Ground-state bootstrap of an anharmonic well in a magnetic field

A spinless particle of unit mass and charge moves in ℝ², with ħ = 1, in a uniform field B = 0.5 across the plane. H = ½(p − A)² + V, with A = ½B(−y, x) and
  V = 2x² + x⁴ + 2y² + 0.5y⁴ − 0.1x²y − x²y².
Bound the ground energy E₀ on both sides.

Bounds, including those on V and trial energies, are rounded outwards (lower ones down, upper ones up). Widths and growth factors come from the printed numbers, and keep two significant digits.

Expanded,
  H = 0.5p_x² + 0.5p_y² − 0.25xp_y + 0.25yp_x + x⁴ − x²y² + 0.5y⁴ − 0.1x²y + 2.03125x² + 2.03125y².
Means are averaged over the symmetry x → −x with complex conjugation. The equations of motion are
  i[H, x] = p_x + 0.25y
  i[H, y] = p_y − 0.25x
  i[H, p_x] = 0.25p_y − 4x³ + 2xy² + 0.2xy − 4.0625x
  i[H, p_y] = −0.25p_x + 2x²y − 2y³ + 0.1x² − 4.0625y
and stationarity gives
  O = x: ⟨p_x⟩ + 0.25⟨y⟩ = 0
  O = p_y: (−20⟨p_x⟩ + 160⟨x²y⟩ − 160⟨y³⟩ + 8⟨x²⟩ − 325⟨y⟩)/80 = 0
  O = xy: ⟨xp_y⟩ + ⟨yp_x⟩ − 0.25⟨x²⟩ + 0.25⟨y²⟩ = 0
  O = xp_x: (80⟨p_x²⟩ + 20⟨xp_y⟩ + 20⟨yp_x⟩ − 320⟨x⁴⟩ + 160⟨x²y²⟩ + 16⟨x²y⟩ − 325⟨x²⟩)/80 = 0
  O = yp_y: (80⟨p_y²⟩ − 20⟨xp_y⟩ − 20⟨yp_x⟩ + 160⟨x²y²⟩ − 160⟨y⁴⟩ + 8⟨x²y⟩ − 325⟨y²⟩)/80 = 0
No operator lowers the ground energy, so ⟨O†[H, O]⟩ ≥ 0:
  O = x − iy: −⟨xp_y⟩ + ⟨yp_x⟩ + 0.25⟨x²⟩ + 0.25⟨y²⟩ + 1 ≥ 0
  O = p_x + ip_y: (−20⟨p_x²⟩ − 20⟨p_y²⟩ + 320⟨x³p_y⟩ + 160⟨x²yp_x⟩ − 160⟨xy²p_y⟩ − 160⟨y³p_x⟩ + 8⟨x²p_x⟩ − 16⟨xyp_y⟩ + 325⟨xp_y⟩ − 325⟨yp_x⟩ + 400⟨x²⟩ + 160⟨y²⟩ − 8⟨y⟩ + 325)/80 ≥ 0
  O = p_x − ip_y: (20⟨p_x²⟩ + 20⟨p_y²⟩ − 320⟨x³p_y⟩ − 160⟨x²yp_x⟩ + 160⟨xy²p_y⟩ + 160⟨y³p_x⟩ − 8⟨x²p_x⟩ + 16⟨xyp_y⟩ − 325⟨xp_y⟩ + 325⟨yp_x⟩ + 400⟨x²⟩ + 160⟨y²⟩ − 8⟨y⟩ + 325)/80 ≥ 0
  O = p_x − ix: (−160⟨p_x²⟩ + 40⟨xp_y⟩ − 40⟨yp_x⟩ − 640⟨x⁴⟩ + 320⟨x²y²⟩ + 32⟨x²y⟩ + 310⟨x²⟩ − 160⟨y²⟩ − 16⟨y⟩ + 405)/160 ≥ 0
  O = p_y − iy: (−160⟨p_y²⟩ + 40⟨xp_y⟩ − 40⟨yp_x⟩ + 320⟨x²y²⟩ − 320⟨y⁴⟩ + 16⟨x²y⟩ − 160⟨x²⟩ − 170⟨y²⟩ + 405)/160 ≥ 0
Products of x and p are Weyl-ordered.

The lowest Landau level and V ≥ −0.001, which a sum of squares proves, give E₀ ≥ 0.249. With mixed moments, H equals 2.03 + v†Gv, where the positive pivots of G's Gaussian elimination show that it is a sum of squares:
  v = (ip_y, p_x, y², x², y, ix, 1), G = [0.5, 0.06, 0.002, −0.027, 1.01, −0.125, 0.0011; 0.06, 0.5, 0, 0, 0.125, −1.06, 0; 0.002, 0, 0.5, −0.5, 0, 0, −0.006; −0.027, 0, −0.5, 1, −0.05, 0, −0.112; 1.01, 0.125, 0, −0.05, 2.04325, −0.259, 0.002; −0.125, −1.06, 0, 0, −0.259, 2.25525, 0; 0.0011, 0, −0.006, −0.112, 0.002, 0, 0.04], pivots ≈ 0.50, 0.49, 0.50, 0.50, 0.0030, 0.0072, 0.012
So E₀ ≥ 2.03.

By themselves, squares O†O with O above weight 2 add nothing, since their leading terms can't cancel. They count in the rows that impose both ⟨O†O⟩ ≥ 0 and ⟨O†[H, O]⟩ ≥ 0. The weights are 1 for x and y and 2 for each momentum. The table has the least and greatest ⟨H⟩ that the constraints allow, for all O up to a weight, from exactly checked semidefinite duals. The width between them is relative to E₀ − min V ≈ 2.19.

constraints | free moments | lower | upper | width | seconds
squares only | 16 | 2.04 | none | — | 0.01
both, weight 2 | 13 | 2.04 | 2.42 | 0.17 | 0.03
both, weight 3 | 27 | 2.18834 | 2.1960 | 0.0035 | 0.08
both, weight 4 | 43 | 2.1887684 | 2.188811 | 1.9×10⁻⁵ | 0.3
both, weight 5 | 70 | 2.18876982 | 2.18876985 | 1.4×10⁻⁸ | 2

A trial state with 46 oscillator states a mode gives E₀ ≤ 2.18876984. With constraints left out at weight 3, each bound's distance from the opposite end of the best interval, [2.18876982, 2.18876984], grows by the factor in brackets:

restriction | lower | upper
momenta appear in no product | 2.1866 (×5.0) | 2.42 (×32)
no O above weight 2 mixes variables | 2.1826 (×14) | 2.205 (×2.2)
⟨O†[H, O]⟩ ≥ 0 only to weight 2, stationarity kept | 2.04 (×350) | 2.42 (×32)
⟨O†O⟩ only to weight 2 | 2.04 (×350) | 2.42 (×32)

With ⟨H⟩ at most the trial state's energy, the constraints bound other means, beside uncertified values.

mean of | certified at weight 3 | an optimum with squares only
L = xp_y − yp_x | [0.00036, 0.00082] | 0 within 10⁻⁴
x² + y² | [0.43101, 0.43172] | 0.48
y | [0.0039, 0.0050] | 0.0047
x² − y² | [−0.0202, −0.0189] | −0.012
(x² + y²)² | [0.3628, 0.3667] | 0.23

The trial states (x + iy)ᵐ exp(−(x² + y²)/4v) have energies
  m = 0: 0.25/v + 4.0625v + 3.5v² ≤ 2.198 at v = 0.21
  m = 1: 0.5/v − 0.25 + 8.125v + 10.5v² ≤ 4.295 at v = 0.2
At B = 0, weight 3 and a trial state put the ground energy in [2.17488, 2.17533], so the diamagnetic shift is in [0.013439, 0.013890]. In other fields, at weight 3:

B | E₀ | ⟨xp_y − yp_x⟩
0.25 | [2.1782, 2.1860] | [−0.0009, 0.0017]
0.75 | [2.2050, 2.2126] | [−0.0001, 0.0026]
1 | [2.2282, 2.2357] | [0.0002, 0.0030]